Borromean windows of AAABC and its parts, in Morse wells

Particles move in the three-dimensional continuum at zero total momentum, with H = Σkᵢpᵢ² + gΣxᵢⱼ v(rᵢⱼ), p = −i∇ and v(r) = 3 exp(−2r) − exp(−r). Here k = ħ²/2m is 1 for A, 1/3 for B and 1 for C, and x is 1.2 for AA, 1 for AB, 1.5 for AC and 0.5 for BC. Like particles are bosons. For AAA, AAB, AAC, ABC, AAAB, AAAC, AABC and AAABC, numbered as written, bound the critical g above which H has negative spectrum. Which can be bound while none of their parts is?

Bounds are rounded outwards (lower ones down, upper ones up), which can only narrow a proved window. The table's ratios come from the printed bounds, and are also rounded outwards.

Counting nodes at zero energy shows that p² + gv first binds at g₀ ∈ [3.1332, 3.1333]. So a pair binds at g₀(kᵢ + kⱼ)/x, which is in [5.222, 5.223] for AA, [4.177, 4.178] for AB, [4.177, 4.178] for AC and [8.355, 8.356] for BC.
If the kinetic energy T is at least Σaᵢⱼpᵢⱼ², with each pᵢⱼ conjugate to rᵢⱼ, then H ≥ 0 for g ≤ g₀ min(a/x). The naive shares (kᵢ + kⱼ)/(number of bodies − 1) drop each pair's overall motion, and Hall and Post's (kᵢ + kⱼ)(mᵢ + mⱼ)/Σm do not. Better still, take a simplex with squared edges Dᵢⱼ, put (Dⱼₗ − Dᵢₗ)/2Dᵢⱼ of each spectator's pₗ into pᵢⱼ, match T whenever pᵢ = −pⱼ and the rest vanish, and tune D until a is nearly proportional to x. Shares and their equations are exact rationals, used unrounded, and decimals of a/x are rounded down. In the other direction, a trial state has negative energy above g = ⟨T⟩/⟨−Σxv⟩.

AAA. For AA, the naive a/x = 5/6 gives 2.611, and Hall and Post's 10/9 gives 3.481.

AAB. For AA and AB, the naive a/x = (5/6, 2/3) gives 2.088, and Hall and Post's (2/3, 16/15) gives 2.088. Edges D₁₂ = 31 and D₁₃ = 23 give p₁₂ = (p₁ − p₂)/2 and p₁₃ = (p₁ − p₃)/2 − (4/23)p₂. Matching needs
a₁₂ + 0.9083 a₁₃ ≈ 2
(1/4) a₁₂ + 1.1063 a₁₃ ≈ 1.333
so T ≈ 1.139 p₁₂² + 0.9478 (p₁₃² + p₂₃²). Now a/x ≥ (0.9492, 0.9477), and nothing binds up to 2.969.

AAC. For AA and AC, the naive a/x = (5/6, 2/3) gives 2.088, and Hall and Post's (10/9, 8/9) gives 2.785. Edges D₁₂ = 23 and D₁₃ = 21 give p₁₂ = (p₁ − p₂)/2 and p₁₃ = (p₁ − p₃)/2 − (1/21)p₂. Matching needs
a₁₂ + 0.5998 a₁₃ ≈ 2
(1/4) a₁₂ + 1.2046 a₁₃ ≈ 2
so T ≈ 1.147 p₁₂² + 1.422 (p₁₃² + p₂₃²). Now a/x ≥ (0.9558, 0.9481), and nothing binds up to 2.970.

ABC. For AB, AC and BC, the naive a/x = (2/3, 2/3, 4/3) gives 2.088, and Hall and Post's (16/15, 8/15, 32/15) gives only 1.671. Edges D₁₂ = 45, D₁₃ = 59 and D₂₃ = 58 give p₁₂ = (p₁ − p₂)/2 − (1/90)p₃, p₁₃ = (p₁ − p₃)/2 + (13/118)p₂ and p₂₃ = (p₂ − p₃)/2 + (7/58)p₁. Matching needs
a₁₂ + 0.1520 a₁₃ + 0.1439 a₂₃ ≈ 1.333
0.2612 a₁₂ + a₁₃ + 0.3853 a₂₃ ≈ 2
0.2390 a₁₂ + 0.3723 a₁₃ + a₂₃ ≈ 1.333
so T ≈ 1.026 p₁₂² + 1.533 p₁₃² + 0.5175 p₂₃². Now a/x ≥ (1.025, 1.021, 1.035), and nothing binds up to 3.198.

AAAB. For AA and AB, the naive a/x = (5/9, 4/9) gives 1.392, and Hall and Post's (5/9, 8/9) gives 1.740. Edges D₁₂ = 23 and D₁₄ = 17 give p₁₂ = (p₁ − p₂)/2 and p₁₄ = (p₁ − p₄)/2 − (3/17)(p₂ + p₃). Matching needs
(3/2) a₁₂ + (529/578) a₁₄ = 2
(1/2) a₁₂ + (699/578) a₁₄ = 4/3
so T = (1039/1176) (p₁₂² + p₁₃² + p₂₃²) + (289/392) (p₁₄² + p₂₄² + p₃₄²). Now a/x ≥ (0.7362, 0.7372), and nothing binds up to 2.306.

AAAC. For AA and AC, the naive a/x = (5/9, 4/9) gives 1.392, and Hall and Post's (5/6, 2/3) gives 2.088. Edges D₁₂ = 11 and D₁₄ = 10 give p₁₂ = (p₁ − p₂)/2 and p₁₄ = (p₁ − p₄)/2 − (1/20)(p₂ + p₃). Matching needs
(3/2) a₁₂ + (121/200) a₁₄ = 2
(1/2) a₁₂ + (281/200) a₁₄ = 2
so T = (320/361) (p₁₂² + p₁₃² + p₂₃²) + (400/361) (p₁₄² + p₂₄² + p₃₄²). Now a/x ≥ (0.7386, 0.7386), and nothing binds up to 2.314.

AABC. For AA, AB, AC and BC, the naive a/x = (5/9, 4/9, 4/9, 8/9) gives 1.392, and Hall and Post's (5/9, 8/9, 4/9, 16/9) gives 1.392. Edges D₁₂ = 75, D₁₃ = 60, D₁₄ = 77 and D₃₄ = 69 give p₁₂ = (p₁ − p₂)/2, p₁₃ = (p₁ − p₃)/2 − (1/8)p₂ − (1/15)p₄, p₁₄ = (p₁ − p₄)/2 + (1/77)p₂ + (9/154)p₃ and p₃₄ = (p₃ − p₄)/2 + (17/138)(p₁ + p₂). Matching needs
a₁₂ + (25/32) a₁₃ + 0.4744 a₁₄ ≈ 2
(1/4) a₁₂ + (73/64) a₁₃ + 0.1970 a₁₄ + 0.1420 a₃₄ ≈ 1.333
(1/4) a₁₂ + 0.3245 a₁₃ + 1.2632 a₁₄ + 0.3884 a₃₄ ≈ 2
0.3756 a₁₃ + 0.6237 a₁₄ + a₃₄ ≈ 1.333
so T ≈ 0.9034 p₁₂² + 0.7345 (p₁₃² + p₂₃²) + 1.102 (p₁₄² + p₂₄²) + 0.3701 p₃₄². Now a/x ≥ (0.7528, 0.7344, 0.7346, 0.7402), and nothing binds up to 2.301.

AAABC. For AA, AB, AC and BC, the naive a/x = (5/12, 1/3, 1/3, 2/3) gives 1.044, and Hall and Post's (10/21, 16/21, 8/21, 32/21) gives 1.193. Edges D₁₂ = 72, D₁₄ = 56, D₁₅ = 71 and D₄₅ = 60 give p₁₂ = (p₁ − p₂)/2, p₁₄ = (p₁ − p₄)/2 − (1/7)(p₂ + p₃) − (11/112)p₅, p₁₅ = (p₁ − p₅)/2 − (1/142)(p₂ + p₃) + (2/71)p₄ and p₄₅ = (p₄ − p₅)/2 + (1/8)(p₁ + p₂ + p₃). Matching needs
(3/2) a₁₂ + (81/98) a₁₄ + 0.5142 a₁₅ ≈ 2
(1/2) a₁₂ + (123/98) a₁₄ + 0.2251 a₁₅ + (9/64) a₄₅ ≈ 1.333
(1/2) a₁₂ + 0.3618 a₁₄ + 1.4860 a₁₅ + (25/64) a₄₅ ≈ 2
0.4843 a₁₄ + 0.8369 a₁₅ + a₄₅ ≈ 1.333
so T ≈ 0.7065 (p₁₂² + p₁₃² + p₂₃²) + 0.5877 (p₁₄² + p₂₄² + p₃₄²) + 0.8838 (p₁₅² + p₂₅² + p₃₅²) + 0.3091 p₄₅². Now a/x ≥ (0.5887, 0.5877, 0.5892, 0.6181), and nothing binds up to 1.841.

Sums of correlated Gaussians (their number and time in brackets) give upper bounds. The last column is the critical g relative to the g at which one of the cluster's pairs first binds, so it is at most 1.
cluster | critical g ≥ | ≤, small basis | ≤, large basis | ratio
AAA | 3.481 | 4.180 (8, 0.3 s) | 4.168 (32, 5.4 s) | [0.666, 0.799]
AAB | 2.969 | 3.601 (8, 0.2 s) | 3.554 (32, 2.1 s) | [0.710, 0.851]
AAC | 2.970 | 3.606 (8, 0.2 s) | 3.555 (32, 2.0 s) | [0.710, 0.852]
ABC | 3.198 | 3.888 (8, 0.1 s) | 3.789 (32, 0.9 s) | [0.765, 0.908]
AAAB | 2.306 | 2.999 (6, 0.4 s) | 2.943 (28, 8.7 s) | [0.551, 0.705]
AAAC | 2.314 | 3.000 (6, 0.5 s) | 2.946 (28, 8.1 s) | [0.553, 0.706]
AABC | 2.301 | 2.988 (10, 0.4 s) | 2.940 (48, 6.5 s) | [0.550, 0.704]
AAABC | 1.841 | 2.498 (6, 0.5 s) | 2.434 (28, 12 s) | [0.440, 0.583]
AAA is bound with no bound part for 4.168 < g ≤ 5.222. AAB is bound with no bound part for 3.554 < g ≤ 4.177. AAC is bound with no bound part for 3.555 < g ≤ 4.177. ABC is bound with no bound part for 3.789 < g ≤ 4.177. AAAB is bound with no bound part for 2.943 < g ≤ 2.969. AAAC is bound with no bound part for 2.946 < g ≤ 2.970. AABC is bound with no bound part for 2.940 < g ≤ 2.969. AAABC has negative spectrum before any pair does, but AABC is only excluded up to 2.301, so which of them binds first is undecided.